Ground-state bootstrap of a Kerr oscillator with two-photon driving

A bosonic mode a has, with no cut-off on the number of quanta,
  H = 0.25a†³a³ − 0.5a†²a² − 2a†a + 0.25(a†² + a²) + 0.25(a†²a + a†a²).
Bound its lowest eigenvalue E₀ on both sides.

Bounds, including derived ones, are rounded outwards (lower ones down, upper ones up). Widths and growth factors come from the printed numbers, and keep two significant digits.

Means are taken in a ground state, averaged over complex conjugation, so they are real. The equation of motion is
  [a, H] = 0.75a†²a³ − a†a² + 0.5a†a + 0.25a² + 0.5a† − 2a
For y(m, n) = ⟨a†ᵐaⁿ⟩, stationarity is the recursion
  0.75(m − n) y(m + 2, n + 2) + 0.25(m − n)(3m + 3n − 7) y(m + 1, n + 1) + 0.25(m − 2n) y(m + 1, n) + 0.25(2m − n) y(m, n + 1) − 0.5n y(m + 1, n − 1) + 0.25(m − n)(m² + mn + n² − 5m − 5n − 4) y(m, n) + 0.5m y(m − 1, n + 1) − 0.25n(n − 1) y(m, n − 1) + 0.25m(m − 1) y(m − 1, n) − 0.25n(n − 1) y(m, n − 2) + 0.25m(m − 1) y(m − 2, n) = 0
Some of its first cases, as ⟨[O, H]⟩ = 0, are
  O = a: 0.75⟨a†²a³⟩ − ⟨a†a²⟩ + 0.25⟨a²⟩ + 0.5⟨a†a⟩ − 1.5⟨a⟩ = 0
  O = a²: 1.5⟨a†²a⁴⟩ − 0.5⟨a†a³⟩ + 0.5⟨a³⟩ + ⟨a†a²⟩ − 5⟨a²⟩ + ⟨a†a⟩ + 0.5⟨a⟩ + 0.5 = 0
  O = a†a²: 0.75⟨a†³a⁴⟩ + 0.5⟨a†²a³⟩ + 0.75⟨a†²a²⟩ − 0.5⟨a³⟩ − 2⟨a†a²⟩ + 0.5⟨a†a⟩ + 0.5⟨a⟩ = 0
  O = a³: 2.25⟨a†²a⁵⟩ + 1.5⟨a†a⁴⟩ + 0.75⟨a⁴⟩ + 1.5⟨a†a³⟩ − 7.5⟨a³⟩ + 1.5⟨a†a²⟩ + 1.5⟨a²⟩ + 1.5⟨a⟩ = 0
No operator lowers the ground energy, so ⟨O†[H, O]⟩ ≥ 0:
  O = a: −0.75⟨a†³a³⟩ + ⟨a†²a²⟩ − 0.75⟨a†a²⟩ − 0.5⟨a²⟩ + 2⟨a†a⟩ ≥ 0
  O = a†: 0.75⟨a†³a³⟩ + 1.25⟨a†²a²⟩ + 0.75⟨a†a²⟩ + 0.5⟨a²⟩ − 4⟨a†a⟩ + ⟨a⟩ − 2 ≥ 0
  O = a†a: −0.25⟨a†a²⟩ − ⟨a²⟩ ≥ 0
  O = a²: −1.5⟨a†⁴a⁴⟩ + 0.5⟨a†³a³⟩ − 1.5⟨a†²a³⟩ − ⟨a†a³⟩ + 5⟨a†²a²⟩ − 0.5⟨a†a²⟩ − 0.5⟨a²⟩ ≥ 0
  O = a†²: 1.5⟨a†⁴a⁴⟩ + 11.5⟨a†³a³⟩ + 1.5⟨a†²a³⟩ + ⟨a†a³⟩ + 10⟨a†²a²⟩ + 7.5⟨a†a²⟩ + 2.5⟨a²⟩ − 23⟨a†a⟩ + 6⟨a⟩ − 10 ≥ 0

For a short certificate, H equals −11.2 + v†Gv, where the positive pivots of G's Gaussian elimination show that it is a sum of squares:
  v = (a†a², a†a, a, a†, 1), G = [0.25, 0, −0.7235, 0, 0.115; 0, 0.697, 0.037, 0.098, −2.65; −0.7235, 0.037, 2.37, 0.25, −0.08; 0, 0.098, 0.25, 0.233, −0.018; 0.115, −2.65, −0.08, −0.018, 10.967], pivots ≈ 0.25, 0.70, 0.27, 6.9×10⁻⁴, 0.26
So E₀ ≥ −11.2.

By themselves, squares O†O with O above degree 3 add nothing, since their leading terms can't cancel. They count in the rows that impose both ⟨O†O⟩ ≥ 0 and ⟨O†[H, O]⟩ ≥ 0. The table has the least and greatest ⟨H⟩ that the constraints allow, for all O up to a degree, from exactly checked semidefinite duals. The width between them is relative to 3.72, the best upper bound's gain over the best coherent state, whose energy is about −5.931.

constraints | free moments | lower | upper | width | seconds
squares only | 15 | −9.676 | none | — | 0.02
both, degree 3 | 17 | −9.674 | −8.28 | 0.37 | 0.05
both, degree 4 | 22 | −9.659 | −9.26 | 0.11 | 0.08
both, degree 5 | 27 | −9.64752002 | −9.6402 | 0.0020 | 0.2
both, degree 6 | 32 | −9.64752002 | −9.64752001 | 2.7×10⁻⁹ | 0.5

A trial state with 70 oscillator states gives E₀ ≤ −9.64752001. With constraints left out at degree 5, and a looser tolerance that alone can cost up to 4×10⁻⁸, each bound's distance from the opposite end of the best interval, [−9.64752002, −9.64752001], grows by the factor in brackets:

restriction | lower | upper
O above degree 3 only annihilates | −9.659 (×1.1×10⁶) | −8.30 (×180)
O above degree 3 has at most one creation operator | −9.6515 (×4.0×10⁵) | −9.09 (×76)
⟨O†[H, O]⟩ ≥ 0 only to degree 4, stationarity kept | −9.64752004 (×3.0) | −9.602 (×6.2)
⟨O†O⟩ only to degree 4 | −9.6512 (×3.7×10⁵) | −9.576 (×9.8)

With ⟨H⟩ at most the trial state's energy, the constraints bound other means, beside uncertified values.

mean of | certified at degree 5 | an optimum with squares only
a†a | [3.90204, 3.90205] | 3.89
a†²a² | [11.62574, 11.62575] | 11.50
a† + a | [−2.41569, −2.41568] | −2.36
a†² + a² | [0.21080, 0.21081] | 0.12

The best coherent state, rounded to a = −0.7 + 1.5i, gives E₀ ≤ −5.930. On the Fock states |1⟩, |2⟩, |3⟩, |4⟩, |5⟩,
  H = [−2, 0.25√2, 0.25√6, 0, 0; 0.25√2, −5, 0.5√3, 0.5√3, 0; 0.25√6, 0.5√3, −7.5, 1.5, 0.5√5; 0, 0.5√3, 1.5, −8, √5; 0, 0, 0.5√5, √5, −5],
and the vector (0.04, −0.1, −0.48, 1, −0.37) gives E₀ ≤ −9.630. The ratio ⟨a†²a²⟩/⟨a†a⟩² is in [0.7635, 0.7636], so the number distribution is narrower than Poisson's.